Three lower bounds compared for a quadratic-plus-quartic potential in four dimensions

(a) A particle in four dimensions has H = −∇² + V with V = r⁴/5 + 2r² (ħ²/2m = 1). E₀ is its lowest energy. Bound E₀ by a solvable potential, by a factorization and by Temple's inequality.
(b) As in (a), with V = r⁴/2 + 2r².

Bounds are rounded outwards (lower ones down, upper ones up), and energy variances are rounded up. Gaps, percentages and ratios of misses come from the rounded numbers as printed.

(a) The ground state has no node, so work among radial states. Here ∇²ψ = ψ″ + 3ψ′/r, with weight r³.

The harmonic potential V₀ = 64r²/25 has levels eₙ = (8/5)(4n + 4). Since
  V − V₀ + 2/5 = r⁴/5 − 14r²/25 + 2/5 = (1/5)(r² − 7/5)² + 1/125 ≥ 0
min–max gives E₀ ≥ 32/5 − 2/5 = 6.

For real W(r), integrating ‖ψ′ + Wψ‖² by parts gives H = A†A + U, with A = d/dr + W and U = V + div W − W², where div W = W′ + 3W/r (it is enough to treat ψ that vanish near r = 0). As A†A ≥ 0, E₀ ≥ inf U, and a number lies under U if the difference can be written with no negative term. With W = br² + ar, U = (1/5 − b²)r⁴ − 2abr³ + (2 − a²)r² + 5br + 4a, and inf U is largest near a = 1.52 and b = 0.0768. For W = 3r²/40 + 61r/40,
  div W = 3r/8 + 61/10 and W² = 9r⁴/1600 + 183r³/800 + 3721r²/1600
  U = 311r⁴/1600 − 183r³/800 − 521r²/1600 + 3r/8 + 61/10
  U − 243/40 = (r − 5/4)²(311r²/1600 + 823r/3200 + 349/25600) + 37r/5120 + 303/81920 ≥ 0
so E₀ ≥ 243/40 = 6.075.

Let E₁ be the next level in this sector. The harmonic potential V₀ = 25r²/9 has levels eₙ = (5/3)(4n + 4). Since
  V − V₀ + 4/5 = r⁴/5 − 7r²/9 + 4/5 = (1/5)(r² − 2)² + r²/45 ≥ 0
min–max gives E₁ ≥ 40/3 − 4/5 = 188/15 > 25/2. If E₁ ≥ ρ, then (H − E₀)(H − ρ) ≥ 0, so a state of mean energy η < ρ and variance σ² gives Temple's bounds η − σ²/(ρ − η) ≤ E₀ ≤ η.

For ψ = (1 + r²/4)φ with φ = e^(−r²), (H − 6)ψ = (r⁶/20 − 3r⁴/10 + r²/2)φ. Averaging over the normalized φ², ⟨rⁿ⁺²⟩/⟨rⁿ⟩ = (n + 4)/4, so ⟨r²⟩ = 1, ⟨r⁴⟩ = 3/2, ⟨r⁶⟩ = 3, ⟨r⁸⟩ = 15/2, ⟨r¹⁰⟩ = 45/2 and ⟨r¹²⟩ = 315/4. Then
  ‖ψ‖² = ⟨r⁴/16 + r²/2 + 1⟩ = 3/32 + 1/2 + 1 = 51/32
  (ψ, (H − 6)ψ) = ⟨r⁸/80 − r⁶/40 − 7r⁴/40 + r²/2⟩ = 3/32 − 3/40 − 21/80 + 1/2 = 41/160
  ‖(H − 6)ψ‖² = ⟨r¹²/400 − 3r¹⁰/100 + 7r⁸/50 − 3r⁶/10 + r⁴/4⟩ = 63/320 − 27/40 + 21/20 − 9/10 + 3/8 = 3/64
so η = 6 + (41/160)/(51/32) = 1571/255 and σ² = (3/64)/(51/32) − (41/255)² < 0.00357. Thus E₀ ≥ 1571/255 − 0.00357/(25/2 − 1571/255) > 6.16022.

So 6.16022 ≤ E₀ ≤ 6.16079, a gap of 0.0093% of the zero-point energy. Numerically (uncertified) E₀ ≈ 6.160625. On the same scale the lower bounds 6.00000, 6.07500 and 6.16022 miss it by 2.6%, 1.4% and 0.0066%, and the upper by 0.0027%. Here Temple's inequality comes 0.085625/0.000405 ≈ 211 times closer than the factorization.

(b) The harmonic potential V₀ = 49r²/16 has levels eₙ = (7/4)(4n + 4). Since
  V − V₀ + 289/512 = r⁴/2 − 17r²/16 + 289/512 = (1/2)(r² − 17/16)² ≥ 0
min–max gives E₀ ≥ 7 − 289/512 = 3295/512.

With W = br² + ar, U = (1/2 − b²)r⁴ − 2abr³ + (2 − a²)r² + 5br + 4a, and inf U is largest near a = 1.65 and b = 0.159. For W = 3r²/20 + 33r/20,
  div W = 3r/4 + 33/5 and W² = 9r⁴/400 + 99r³/200 + 1089r²/400
  U = 191r⁴/400 − 99r³/200 − 289r²/400 + 3r/4 + 33/5
  U − 197/30 = (r − 7/6)²(191r²/400 + 743r/1200 + 47/4800) + (1/16)(r − 151/270)² + 427/933120 ≥ 0
so E₀ ≥ 197/30 > 6.566.

The harmonic potential V₀ = 4r² has levels eₙ = 2(4n + 4). Since
  V − V₀ + 2 = r⁴/2 − 2r² + 2 = (1/2)(r² − 2)² ≥ 0
min–max gives E₁ ≥ 16 − 2 = 14.

For ψ = φ = e^(−15r²/16), (H − 15/2)ψ = (r⁴/2 − 97r²/64)φ. Averaging over the normalized φ², ⟨rⁿ⁺²⟩/⟨rⁿ⟩ = 4(n + 4)/15, so ⟨r²⟩ = 16/15, ⟨r⁴⟩ = 128/75, ⟨r⁶⟩ = 4096/1125 and ⟨r⁸⟩ = 32768/3375. Then
  (ψ, (H − 15/2)ψ) = ⟨r⁴/2 − 97r²/64⟩ = 64/75 − 97/60 = −229/300
  ‖(H − 15/2)ψ‖² = ⟨r⁸/4 − 97r⁶/64 + 9409r⁴/4096⟩ = 8192/3375 − 6208/1125 + 9409/2400 = 89581/108000
so η = 15/2 − 229/300 = 2021/300 and σ² = 89581/108000 − (229/300)² < 0.247. Thus E₀ ≥ 2021/300 − 0.247/(14 − 2021/300) > 6.702.

So 6.702 ≤ E₀ ≤ 6.737, a gap of 0.52% of the zero-point energy. Numerically (uncertified) E₀ ≈ 6.7231. On the same scale the lower bounds 6.435, 6.566 and 6.702 miss it by 4.3%, 2.3% and 0.31%, and the upper by 0.21%. Here Temple's inequality comes 0.1571/0.0211 ≈ 7.4 times closer than the factorization.